Pairing of 20 active neutrons in orbits of a spherical Nilsson potential: quasi-spin bounds

Above a frozen core, the model keeps four levels (0i13/2, 1f5/2, 2p1/2, 1g9/2) at ε = 0, 0.7, 1.4, 4.7 MeV, with room for Ω = 7, 3, 1, 5 time-reversed pairs. All 20 neutrons are paired (seniority 0). With p_j pairs in level j, and S₊ = Σ S_j₊ creating a pair in any state,
H = 1.4 p₂ + 2.8 p₃ + 9.4 p₄ − G S₊S₋, G = 0.3 MeV.
Bound the lowest energy E in this sector.

Bounds are rounded outwards (lower ones down, upper ones up), and the terms that go into them to the safe side. Gaps come from the printed numbers, unless stated otherwise.

The levels are quasi-spins 7/2, 3/2, 1/2, 5/2, with S_j₊S_j₋ = p_j(Ω_j − p_j + 1). The Fermi sea p = (7, 3, 0, 0) gives E ≤ 4.2 − 0.3·(7·1 + 3·1) = 1.2. The total quasi-spin is ≤ 8, so its Casimir gives S₊S₋ ≤ 10·7 = 70 and E ≥ 4.2 − 0.3·70 = −16.8. The state φ that attains 70 fills each level to 5/8, and has energy (5/8)·54 − 21 ≤ 12.750.

Schur complement. The state φ draws 10 of 16 places without replacement, so its energy variance is (10·6/15)·[455.52/16 − (54/16)²] ≤ 68.3175. Orthogonal to φ the quasi-spin is ≤ 7, so S₊S₋ ≤ 9·6 and H ≥ 4.2 − 0.3·54 = −12. The lower root of (12.75 − E)(−12 − E) = 68.3175 gives E ≥ −14.507.

Cauchy–Schwarz. Here the hole ordering S₊S₋ = S₋S₊ + 4 does better. With weights w = 0.329, 0.18, 0.084, 0.407 of sum 1, S₋S₊ ≤ Σ S_j₋S_j₊/w_j, so H ≥ Σ f_j(p_j) − 1.2 with convex f_j:
f₁ = −(0.3/0.329)(p + 1)(7 − p), increments −4.559, −2.736, −0.912, 0.912, 2.736, 4.559, 6.383
f₂ = 1.4 p − (0.3/0.18)(p + 1)(3 − p), increments −0.267, 3.067, 6.400
f₃ = 2.8 p − (0.3/0.084)(p + 1)(1 − p), increments 6.371
f₄ = 9.4 p − (0.3/0.407)(p + 1)(5 − p), increments 7.189, 8.663, 10.137, 11.611, 13.086
The 10 smallest increments end at 6.383 (next: 6.400) and give p = (7, 2, 1, 0), so E ≥ 0 − 2.2 + 2.8 − 3.6856 − 1.2 ≥ −4.286.

Barta. No off-diagonal element of H is positive, so E is at least the least local energy Hψ/ψ of any ψ > 0. With the amplitude Π x_j^p_j on each placement of the 10 pairs, Hψ/ψ = Σ 2ε_j p_j − G[10 + (Σ p_j/x_j)(Σ (Ω_j − p_j) x_j)]. For x = 1, 0.87, 0.55, 0.21, the five lowest of the 39 fillings p and the highest are
(7, 3, 0, 0): 4.2 − 0.3·(10 + 10.4483·1.6) ≥ −3.816
(7, 2, 1, 0): 5.6 − 0.3·(10 + 11.1171·1.92) ≥ −3.804
(1, 3, 1, 5): 54 − 0.3·(10 + 30.076·6) ≥ −3.137
(2, 2, 1, 5): 52.6 − 0.3·(10 + 29.9266·5.87) ≥ −3.101
(3, 1, 1, 5): 51.2 − 0.3·(10 + 29.7772·5.74) ≥ −3.077
(4, 3, 0, 3): 32.4 − 0.3·(10 + 21.734·3.97) ≥ 3.514
So E ≥ −3.816.

Two-level pieces. Write H as a sum of three pieces, each with one step of the spectrum and a share of G, so that E is at least the sum of their minima. With q pairs above level k, a piece is tridiagonal in q, for two quasi-spins that Perron–Frobenius makes maximal.
k | piece | quasi-spins | q | lowest ≥
1 | 1.4 q − 0.021 S₊S₋ | 7/2, 9/2 | 3 to 9 | 3.5522
2 | 1.4 q − 0.06 S₊S₋ | 5, 3 | 0 to 6 | −1.0232
3 | 6.6 q − 0.219 S₊S₋ | 11/2, 5/2 | 0 to 5 | −5.5716
Piece 1 has diagonal (3.612, 4.844, 6.16, 7.56, 9.044, 10.612, 12.264) and off-diagonal −0.021·(√168, √300, √360, √336, √240, √108). Shifted by −3.5522, its pivots are 0.0598, 0.0529, 0.105, 2.50, 5.43, 7.04, 8.7 > 0.
Piece 2 has diagonal (−0.6, −0.04, 0.76, 1.8, 3.08, 4.6, 6.36) and off-diagonal −0.06·(√60, √180, √288, √336, √300, √180). Shifted by 1.0232, its pivots are 0.423, 0.473, 0.413, 0.311, 0.210, 0.470, 6.0 > 0.
Piece 3 has diagonal (−4.38, −0.408, 4.44, 10.164, 16.764, 24.24) and off-diagonal −0.219·(10, √216, √288, √280, √180). Shifted by 5.5716, its pivots are 1.19, 1.14, 0.914, 0.618, 0.603, 15 > 0.
Summing all three, E ≥ −3.043.

The projected BCS state (S₁₊ + 0.75 S₂₊ + 0.49 S₃₊ + 0.1 S₄₊)¹⁰|0⟩/10! has a squared norm of about 0.982, the t¹⁰ coefficient of (1 + t)⁷ (1 + 0.5625 t)³ (1 + 0.2401 t) (1 + 0.01 t)⁵. It has ⟨p⟩ ≈ 6.43, 2.57, 0.694, 0.305 and, from unrounded values, Σ 2ε_j⟨p_j⟩ ≤ 8.41396 and ⟨S₊S₋⟩ ≥ 33.39996, so E ≤ 8.41396 − 0.3·33.39996 ≤ −1.6060. Barta's least and greatest local energies Hψ/ψ for a converged ψ > 0 (39 components, 10 ms) give −1.6494 ≤ E ≤ −1.6493, with ⟨p⟩ ≈ 6.44, 2.57, 0.678, 0.311. That upper bound is a gain of 2.8493 MeV on the sea, of which this projected state misses 1.5%.

The column G = 0.3 gives the gap from each lower bound above to −1.6493, as a share of that gain. The other two use their own gains, and retuned, unrounded bounds.
method | G = 0.075 | G = 0.3 | G = 1.2 | time
Casimir | 5765% | 532% | 56% | <1 ms
Schur | 7113% | 451% | 24% | <1 ms
Cauchy–Schwarz | 764% | 93% | 38% | 50 ms
Barta | 264% | 76% | 3.6% | 20 ms
two-level pieces | 529% | 49% | 1.2% | 40 ms